Two-sided bounds on the ionization energies of difluorocarbene

Difluorocarbene, CF₂, lies in the yz plane, with z pointing from C along the bisector of its two equal bonds. It has C–F = 1.30 Å and ∠FCF = 105°. Ĥ is the Coulomb Hamiltonian of 14 electrons (10 more are frozen) in 10 orbitals: 4a₁² 3b₂² 5a₁² 1b₁² 1a₂² 4b₂² 6a₁² of Hartree–Fock (RHF) in cc-pVDZ, and the 3 virtual combinations closest to the STO-3G space. Its rounded integrals define a finite-basis problem, not the continuum one. Energies are in eV, with totals counted from E(RHF) = −236.673 Eh. The Fock levels are 4a₁ −26.16 (76% on F), 3b₂ −22.38 (82% on F), 5a₁ −21.64 (85% on F), 1b₁ −21.06 (84% on F), 1a₂ −18.87 (100% on F), 4b₂ −18.47 (100% on F), 6a₁ −12.83 (77% on C), 2b₁ 4.15 (84% on C), 5b₂ 14.17 (71% on C) and 7a₁ 15.61 (64% on C). Percentages are uncertified weights of orbitals on sets of like atoms and, below, of vectors in excitations i → a of the RHF determinant (only the largest are listed).

ψ is the lowest of 1294 ¹A₁ states (in C₂v). Bound the vertical ionization energies I₁ ≤ I₂ ≤ …, counted within each symmetry, to ²A₁, ²B₂ and ²A₂ states of CF₂⁺ in the same orbitals, with trial spaces of up to n + 1 holes and n particles (1h, 2h1p, …) and sharp floors under higher levels. Bounds are rounded outwards. Widths are taken from the printed bounds; other table entries, intermediate steps and diagnostics use unrounded values.

As exceptions, the intervals for I + ε and comparisons between bounds come from the printed numbers. In the tables, the Ritz value θ₁ is an upper bound, and so is rounded up.

A converged Temple bound fixes ψ's energy at −2.0177. Counted from there, Ritz values θ_j are upper bounds on I_j. Let W be the Gram matrix of their residuals, with W₁₁ = σ₁². Let β_m be level m + 1, rounded down after an untimed diagonalization and proved by a Cholesky factorization, so that I_(m+1) ≥ β_m. If θ_m < β_m, the eigenvalues of the m×m matrix θ_j δ_jk − W_jk/√((β_m − θ_j)(β_m − θ_k)) are lower bounds on I₁ to I_m (Lehmann; Temple for m = 1).

²A₁ has 3498 states, beginning with 90% 6a₁ hole, 79% 5a₁ hole, 66% 1b₁ 6a₁ → 2b₁ and 60% 4a₁ hole, and β₁ = 19.01, β₂ = 22.55 and β₃ = 24.29. The bare 6a₁ hole has θ = 12.834 + 2.018, and 34% of its variance is from 2h1p terms; its largest part is 8.6% 3b₂ 1b₁ 6a₁ → 2b₁ 5b₂. At 3h2p, θ₁ = 11.909, θ₂ = 19.308, W₁₁ = 10.88, W₂₂ = 19.88 and |W₁₂| = 0.4663. Temple gives I₁ ≥ 11.909 − 10.88/(19.01 − 11.909) ≈ 10.37. For m = 2 the diagonal is 11.909 − 10.88/10.641 = 10.89 and 19.308 − 19.88/3.242 = 13.18, and the coupling 0.4663/√(10.641×3.242) = 0.0794, so I₁ ≥ 10.88 and I₂ ≥ 13.18.
space | size | ms | θ₁ | σ₁ | I₁ ≥ (m = 1) | I₁ ≥ (m = 2) | I₁ ≥ (m = 3) | I₂ without β₁
1h | 3 | 51 | 14.86 | 10.8 | −13.46 | – | – | ≤ 23.66
2h1p | 42 | 49 | 13.61 | 9.58 | −3.37 | −32.62 | – | [3.57, 20.98]
3h2p | 325 | 56 | 11.91 | 3.30 | 10.37 | 10.88 | −6.17 | [13.18, 19.31]
4h3p | 1202 | 260 | 11.81 | 1.71 | 11.39 | 11.53 | 11.55 | [18.34, 19.06]
5h4p | 2482 | 3800 | 11.778 | 0.397 | 11.755 | 11.762 | 11.764 | [18.953, 19.016]
6h5p | 3296 | 7800 | 11.7765 | 0.0910 | 11.7752 | 11.7756 | 11.7757 | [19.0100, 19.0131]
At 5h4p, m = 3 is 1.6 times as tight as Temple. At 3h2p, m = 3 is 12 times looser than Temple.

²B₂ has 3488 states, beginning with 86% 4b₂ hole, 64% 1a₂ 6a₁ → 2b₁, 58% 3b₂ hole and 79% 1a₂ 6a₁ → 2b₁, and β₁ = 19.81, β₂ = 21.10 and β₃ = 22.92. The bare 4b₂ hole has θ = 18.469 + 2.018, and 46% of its variance is from 2h1p terms; its largest part is 8.1% 5a₁ 1a₂ → 2b₁. At 3h2p, Temple gives I₁ ≥ 16.743 − 4.196²/(19.81 − 16.743) ≈ 11.00.
space | size | ms | θ₁ | σ₁ | I₁ ≥ (m = 1) | I₁ ≥ (m = 2) | I₁ ≥ (m = 3) | I₃ without β₂
1h | 2 | 31 | 20.49 | 12.7 | – | – | – | –
2h1p | 41 | 48 | 18.20 | 8.51 | −26.75 | – | – | ≤ 23.17
3h2p | 321 | 61 | 16.75 | 4.20 | 11.00 | −13.32 | −3.94 | [14.69, 21.55]
4h3p | 1198 | 390 | 16.55 | 1.68 | 15.68 | 15.78 | 16.10 | [19.49, 21.15]
5h4p | 2472 | 4700 | 16.515 | 0.538 | 16.426 | 16.451 | 16.469 | [20.98, 21.11]
6h5p | 3286 | 11000 | 16.5125 | 0.105 | 16.5090 | 16.5100 | 16.5106 | [21.0947, 21.1020]
At 5h4p, m = 3 is 1.9 times as tight as Temple. At 3h2p, m = 2 is 5.2 times looser than Temple.

²A₂ has 3432 states, beginning with 86% 1a₂ hole, 88% 4b₂ 6a₁ → 2b₁, 88% 4b₂ 6a₁ → 2b₁ and 84% 3b₂ 6a₁ → 2b₁, and β₁ = 18.95, β₂ = 22.22 and β₃ = 23.70. The bare 1a₂ hole has θ = 18.868 + 2.018, and 44% of its variance is from 2h1p terms; its largest part is 12% 1b₁ 1a₂ → 2b₁. At 3h2p, Temple gives I₁ ≥ 17.251 − 4.146²/(18.95 − 17.251) ≈ 7.13.
space | size | ms | θ₁ | σ₁ | I₁ ≥ (m = 1) | I₁ ≥ (m = 2) | I₁ ≥ (m = 3)
1h | 1 | 12 | 20.89 | 12.2 | – | – | –
2h1p | 35 | 35 | 18.78 | 8.67 | −404 | −151 | –
3h2p | 310 | 45 | 17.26 | 4.15 | 7.13 | 3.74 | −29.61
4h3p | 1178 | 210 | 17.06 | 1.65 | 15.61 | 16.52 | 16.64
5h4p | 2442 | 3200 | 17.027 | 0.546 | 16.871 | 16.969 | 16.981
6h5p | 3242 | 7200 | 17.0245 | 0.0982 | 17.0194 | 17.0225 | 17.0229
At 4h3p, m = 3 is 3.5 times as tight as Temple. At 3h2p, m = 3 is 4.6 times looser than Temple.

The best bounds, including those from β, compare with Koopmans' theorem (ε is the Fock level, as rounded) as follows, for the distinct tabulated levels enclosed to within 2 eV:
state | largest part | I | width/I | Koopmans' −ε | I + ε
1 ²A₁ | 90% 6a₁ hole | [11.7757, 11.7765] | 0.0068% | 12.83 | [−1.0543, −1.0535]
1 ²B₂ | 86% 4b₂ hole | [16.5106, 16.5125] | 0.012% | 18.47 | [−1.9594, −1.9575]
1 ²A₂ | 86% 1a₂ hole | [17.0229, 17.0245] | 0.0094% | 18.87 | [−1.8471, −1.8455]
2 ²A₁ | 79% 5a₁ hole | [19.0100, 19.0131] | 0.016% | 21.64 | [−2.6300, −2.6269]
3 ²B₂ | 58% 3b₂ hole | [21.10, 21.1020] | 0.0095% | 22.38 | [−1.2800, −1.2780]